Three lower bounds compared for a linear-plus-quadratic potential in three dimensions

(a) A particle in three dimensions has H = −∇² + V with V = r² + r/4 (ħ²/2m = 1). E₀ is its lowest energy. Bound E₀ by a solvable potential, by a factorization and by Temple's inequality.
(b) As in (a), with V = r² + 2r.

Bounds are rounded outwards (lower ones down, upper ones up), and energy variances are rounded up. Gaps, percentages and ratios of misses come from the rounded numbers as printed.

(a) The ground state has no node, so work among radial states. Here ∇²ψ = ψ″ + 2ψ′/r, with weight r².

The isotonic potential V₀ = r² − 19/(400r²) has levels eₙ = 4n + 29/10. Since
  r²(V − V₀ − 21/80) = r³/4 − 21r²/80 + 19/400 = (r − 7/10)²(r/4 + 7/80) + 37/8000 ≥ 0
min–max gives E₀ ≥ 29/10 + 21/80 = 253/80.

For real W(r), integrating ‖ψ′ + Wψ‖² by parts gives H = A†A + U, with A = d/dr + W and U = V + div W − W², where div W = W′ + 2W/r (it is enough to treat ψ that vanish near r = 0). As A†A ≥ 0, E₀ ≥ inf U, and a number lies under U if the difference can be written with no negative term. With W = br + a, U = (1 − b²)r² + (1/4 − 2ab)r + 3b − a² + 2a/r, and inf U is largest near a = 0.0606 and b = 1.00. For W = r + 1/20,
  div W = 3 + 1/(10r) and W² = r² + r/10 + 1/400
  U = 3r/20 + 1199/400 + 1/(10r)
  r(U − 259/80) = 3r²/20 − 6r/25 + 1/10 = (3/20)(r − 4/5)² + 1/250 ≥ 0
so E₀ ≥ 259/80 > 3.237.

Let E₁ be the next level in this sector. The harmonic potential V₀ = r² has levels eₙ = 4n + 3. Since
  V − V₀ = r/4 ≥ 0
min–max gives E₁ ≥ 7. If E₁ ≥ ρ, then (H − E₀)(H − ρ) ≥ 0, so a state of mean energy η < ρ and variance σ² gives Temple's bounds η − σ²/(ρ − η) ≤ E₀ ≤ η.

For ψ = (1 + 2r)φ with φ = e^(−2r), (H − 3)ψ = (2r³ + 3r²/2 − 55r/4 + 9)φ. Averaging over the normalized φ², ⟨rⁿ⁺¹⟩/⟨rⁿ⟩ = (n + 3)/4, so ⟨r⟩ = 3/4, ⟨r²⟩ = 3/4, ⟨r³⟩ = 15/16, ⟨r⁴⟩ = 45/32, ⟨r⁵⟩ = 315/128 and ⟨r⁶⟩ = 315/64. Then
  ‖ψ‖² = ⟨4r² + 4r + 1⟩ = 3 + 3 + 1 = 7
  (ψ, (H − 3)ψ) = ⟨4r⁴ + 5r³ − 26r² + 17r/4 + 9⟩ = 45/8 + 75/16 − 39/2 + 51/16 + 9 = 3
  ‖(H − 3)ψ‖² = ⟨4r⁶ + 6r⁵ − 211r⁴/4 − 21r³/4 + 3457r²/16 − 495r/2 + 81⟩ = 315/16 + 945/64 − 9495/128 − 315/64 + 10371/64 − 1485/8 + 81 = 1635/128
so η = 3 + 3/7 = 24/7 and σ² = (1635/128)/7 − (3/7)² < 1.65. Thus E₀ ≥ 24/7 − 1.65/(7 − 24/7) = 10383/3500 > 2.966.

So 3.237 ≤ E₀ ≤ 3.429, a gap of 5.9% of the zero-point energy. Numerically (uncertified) E₀ ≈ 3.2788. On the same scale the lower bounds 3.162, 3.237 and 2.966 miss it by 3.6%, 1.3% and 9.5%, and the upper by 4.6%. Here the factorization comes 0.1168/0.0418 ≈ 2.8 times closer than the solvable potential.

(b) The isotonic potential V₀ = r² − 3/(16r²) has levels eₙ = 4n + 5/2. Since
  r²(V − V₀ − 5/3) = 2r³ − 5r²/3 + 3/16 = 2r(r − 1/2)² + (1/3)(r − 3/4)² ≥ 0
min–max gives E₀ ≥ 5/2 + 5/3 = 25/6.

With W = br + a, U = (1 − b²)r² + (2 − 2ab)r + 3b − a² + 2a/r, and inf U is largest near a = 0.401 and b = 1.00. For W = r + 1/2,
  div W = 3 + 1/r and W² = r² + r + 1/4
  U = r + 11/4 + 1/r
  r(U − 19/4) = r² − 2r + 1 = (r − 1)² ≥ 0
so E₀ ≥ 19/4 = 4.75.

With the same comparison to V₀ = r² − 3/(16r²), min–max gives E₁ ≥ 13/2 + 5/3 = 49/6.

For ψ = (1 + 2r)φ with φ = e^(−2r), (H − 5)ψ = (2r³ + 5r² − 16r + 7)φ. Averaging over the normalized φ², ⟨rⁿ⁺¹⟩/⟨rⁿ⟩ = (n + 3)/4, so ⟨r⟩ = 3/4, ⟨r²⟩ = 3/4, ⟨r³⟩ = 15/16, ⟨r⁴⟩ = 45/32, ⟨r⁵⟩ = 315/128 and ⟨r⁶⟩ = 315/64. Then
  ‖ψ‖² = ⟨4r² + 4r + 1⟩ = 3 + 3 + 1 = 7
  (ψ, (H − 5)ψ) = ⟨4r⁴ + 12r³ − 27r² − 2r + 7⟩ = 45/8 + 45/4 − 81/4 − 3/2 + 7 = 17/8
  ‖(H − 5)ψ‖² = ⟨4r⁶ + 20r⁵ − 39r⁴ − 132r³ + 326r² − 224r + 49⟩ = 315/16 + 1575/32 − 1755/32 − 495/4 + 489/2 − 168 + 49 = 253/16
so η = 5 + (17/8)/7 = 297/56 and σ² = (253/16)/7 − (17/56)² = 6795/3136. Thus E₀ ≥ 297/56 − (6795/3136)/(49/6 − 297/56) = 2187/481 > 4.54.

So 4.75 ≤ E₀ ≤ 5.31, a gap of 11% of the zero-point energy. Numerically (uncertified) E₀ ≈ 5.074. On the same scale the lower bounds 4.16, 4.75 and 4.54 miss it by 18%, 6.4% and 11%, and the upper by 4.7%. Here the factorization comes 0.534/0.324 ≈ 1.6 times closer than Temple's inequality.